A correlation in the Ising ferromagnet in a field on a three-dimensional net with coordination 4 and 6

The infinite net has sites A, B and C in each cell (x,y,z). The bonds are A–B, A–B(−1,0,0), A–B(−1,−1,0), A–C, A–C(0,0,−1), A–C(0,−1,−1), B–C and their translates, where a bare letter means cell 0. Each site has a spin + or −, and δᵢⱼ is 1 for equal spins and 0 otherwise, while uᵢ is 1 for + and 0 for −. The Boltzmann weight has a factor (4/3)^δᵢⱼ for each bond and (3/2)^uᵢ for each site. Up to a shift of the energy's zero, that is H = −ΣJσᵢσⱼ − hΣσᵢ with βJ = 0.144 and βh = 0.203. Bound ⟨δᵢⱼ⟩ on sites A and B, averaged over the lattice's symmetries, in any periodic Gibbs state.

Bounds are rounded outwards (lower ones down, upper ones up), and the gaps between them come from the printed numbers.

Averaging over lattice symmetries keeps a state Gibbs. In a Gibbs state any finite set of free sites has Boltzmann probabilities given its boundary (the Dobrushin–Lanford–Ruelle equations), but the boundary's distribution is unknown. So any quantity's average lies between its least and greatest conditional mean, and terms that average to zero by symmetry may be added to it first. The tables give these conditional means, with one boundary state for each distinct row of means, and in each ⟨X⟩ is the wanted average.

Let site 0 = B be free, with the boundary 1 = A, 2 = A(1,0,0), 3 = A(1,1,0), 4 = C. Take X = δ₀₁, Y = u₁, V = (u₂ + u₃)/2 and W = δ₁₄. By symmetry ⟨Y⟩ = ⟨V⟩ and ⟨X⟩ = ⟨W⟩.
boundary | odds +:− | X | Y | V | W | X − (2/19)(Y − V) + (1/7)(X − W) | X − (5/11)(Y − V) + (1/9)(X − W)
++++ | 128:27 | 128/155 | 1 | 1 | 1 | 0.801 | 0.806
+++− | 8:3 | 8/11 | 1 | 1 | 0 | 0.831 | 80/99
++−+ | 8:3 | 8/11 | 1 | 1/2 | 1 | 0.636 | 0.470
++−− | 3:2 | 3/5 | 1 | 1/2 | 0 | 0.633 | 0.439
+−−+ | 3:2 | 3/5 | 1 | 0 | 1 | 0.438 | 0.101
+−−− | 27:32 | 27/59 | 1 | 0 | 0 | 0.418 | 0.054
−+++ | 8:3 | 3/11 | 0 | 1 | 0 | 610/1463 | 0.758
−++− | 3:2 | 2/5 | 0 | 1 | 1 | 0.420 | 0.788
−+−+ | 3:2 | 2/5 | 0 | 1/2 | 0 | 0.510 | 0.672
−+−− | 27:32 | 32/59 | 0 | 1/2 | 1 | 0.530 | 0.719
−−−+ | 27:32 | 32/59 | 0 | 0 | 0 | 0.620 | 0.603
−−−− | 243:512 | 512/755 | 0 | 0 | 1 | 0.632 | 0.642
X − (2/19)(Y − V) + (1/7)(X − W) is least at −+++, so ⟨X⟩ ≥ 610/1463. X − (5/11)(Y − V) + (1/9)(X − W) is greatest at +++−, so ⟨X⟩ ≤ 80/99.

Let sites 0 = A and 1 = B be free, with the boundary 2 = B(−1,0,0), 3 = B(−1,−1,0), 4 = C, 5 = C(0,0,−1), 6 = C(0,−1,−1), 7 = A(1,0,0), 8 = A(1,1,0). Take X = δ₀₁, Y = u₁, V = (u₂ + u₃ + u₄ + u₅ + u₆)/5 and W = u₄. By symmetry ⟨Y⟩ = ⟨V⟩ and ⟨Y⟩ = ⟨W⟩.
boundary | odds ++:+−:−+:−− | X | Y | V | W | X + (1/15)(Y − V) + (2/21)(Y − W) | X + (1/5)(Y − V) + (1/18)(Y − W)
+++++++ | 16384:3456:1944:729 | 0.7601 | 0.8141 | 1 | 1 | 0.730 | 0.713
++++++− | 2048:768:243:162 | 0.686 | 0.711 | 1 | 1 | 0.639 | 0.612
+++++−− | 6144:4096:729:864 | 0.59224 | 0.58083 | 1 | 1 | 0.5244 | 0.485
++++−++ | 1024:216:216:81 | 0.719 | 0.807 | 4/5 | 1 | 0.701 | 0.710
++++−+− | 128:48:27:18 | 146/221 | 155/221 | 4/5 | 1 | 0.626 | 0.624
++++−−− | 384:256:81:96 | 480/817 | 465/817 | 4/5 | 1 | 0.531 | 0.517
+++−−++ | 128:27:48:18 | 146/221 | 176/221 | 3/5 | 1 | 0.654 | 0.689
+++−−+− | 8:3:3:2 | 5/8 | 11/16 | 3/5 | 1 | 0.601 | 0.625
+++−−−− | 72:48:27:32 | 104/179 | 99/179 | 3/5 | 1 | 0.535 | 0.547
++−++++ | 128:48:27:18 | 146/221 | 155/221 | 4/5 | 0 | 0.721 | 0.680
++−+++− | 384:256:81:96 | 480/817 | 465/817 | 4/5 | 0 | 0.626 | 0.573
++−++−− | 3456:4096:729:1536 | 0.5085 | 0.4263 | 4/5 | 0 | 0.52419 | 0.457
++−+−++ | 8:3:3:2 | 5/8 | 11/16 | 3/5 | 0 | 0.696 | 0.681
++−+−+− | 72:48:27:32 | 104/179 | 99/179 | 3/5 | 0 | 0.631 | 0.602
++−+−−− | 648:768:243:512 | 0.5343 | 0.4104 | 3/5 | 0 | 0.561 | 0.519
++−−−++ | 72:27:48:32 | 104/179 | 120/179 | 2/5 | 0 | 0.663 | 0.672
++−−−+− | 81:54:54:64 | 145/253 | 135/253 | 2/5 | 0 | 0.633 | 0.629
++−−−−− | 729:864:486:1024 | 0.565 | 0.392 | 2/5 | 0 | 0.602 | 0.585
+−+−−++ | 384:81:256:96 | 480/817 | 640/817 | 2/5 | 1 | 0.592 | 0.652
+−+−−+− | 72:27:48:32 | 104/179 | 120/179 | 2/5 | 1 | 0.568 | 0.617
+−+−−−− | 81:54:54:64 | 145/253 | 135/253 | 2/5 | 1 | 0.538 | 0.574
+−−−−++ | 648:243:768:512 | 0.5343 | 0.6522 | 1/5 | 0 | 0.627 | 0.661
+−−−−+− | 729:486:864:1024 | 0.565 | 0.513 | 1/5 | 0 | 0.635 | 0.656
+−−−−−− | 6561:7776:7776:16384 | 0.596 | 0.372 | 1/5 | 0 | 0.643 | 0.651
−−+−−++ | 3456:729:4096:1536 | 0.5085 | 0.7693 | 1/5 | 1 | 0.5245 | 0.610
−−+−−+− | 648:243:768:512 | 0.534 | 0.652 | 1/5 | 1 | 0.531 | 0.605
−−+−−−− | 729:486:864:1024 | 0.565 | 0.513 | 1/5 | 1 | 0.539 | 0.601
−−−−−++ | 5832:2187:12288:8192 | 0.492 | 0.636 | 0 | 0 | 0.595 | 0.655
−−−−−+− | 6561:4374:13824:16384 | 0.5577 | 0.4955 | 0 | 0 | 0.638 | 0.684
−−−−−−− | 59049:69984:124416:262144 | 0.6230 | 0.3558 | 0 | 0 | 0.681 | 0.7139
X + (1/15)(Y − V) + (2/21)(Y − W) is least at ++−++−−, so ⟨X⟩ ≥ 0.5241. X + (1/5)(Y − V) + (1/18)(Y − W) is greatest at −−−−−−−, so ⟨X⟩ ≤ 0.7139.

Using every such identity gives a linear program for the boundary states' probabilities. Each row below adds one set of free sites, which replaces any that it contains. Gaps are relative to |⟨δᵢⱼ⟩ − 1/2|, the distance from random states, which is 0.153 at the last row's midpoint.
region added | unknowns | ⟨δᵢⱼ⟩ ≥ | ⟨δᵢⱼ⟩ ≤ | gap | time
each single site | 36 | 0.589 | 0.750 | 105% | 0.02 s
B, C | 38 | 0.593 | 0.750 | 103% | 0.01 s
A, B | 86 | 0.618 | 0.684 | 43% | 0.02 s
B(−1,−1,0), A | 342 | 0.639 | 0.671 | 21% | 0.1 s
A, B, C | 332 | 0.639 | 0.671 | 21% | 0.07 s
B(−1,−1,0), A, B | 588 | 0.642 | 0.666 | 16% | 0.2 s
B(−1,−1,0), A, B, C | 1,024 | 0.646 | 0.659 | 8.5% | 0.9 s
C(0,−1,−1), B(−1,−1,0), A, B, C | 1,056 | 0.646 | 0.659 | 8.5% | 0.6 s

In row 7, the range is [0.522, 0.732] from one region and its own symmetries alone, [0.619, 0.687] with identities between single sites and [0.645, 0.659] with those between pairs. The largest shifts, in total variation, that each neighbour alone can cause in a site's distribution sum to as much as 6×42/295 ≈ 0.854, so Dobrushin's criterion proves the Gibbs state unique. With the weight (4/3)^(δᵢⱼ) changed to w^(δᵢⱼ), row 7 gives [0.553, 0.555] at w = 11/10, [0.590, 0.595] at w = 6/5, [0.811, 0.834] at w = 5/3 and [0.684, 0.977] at w = 5/2.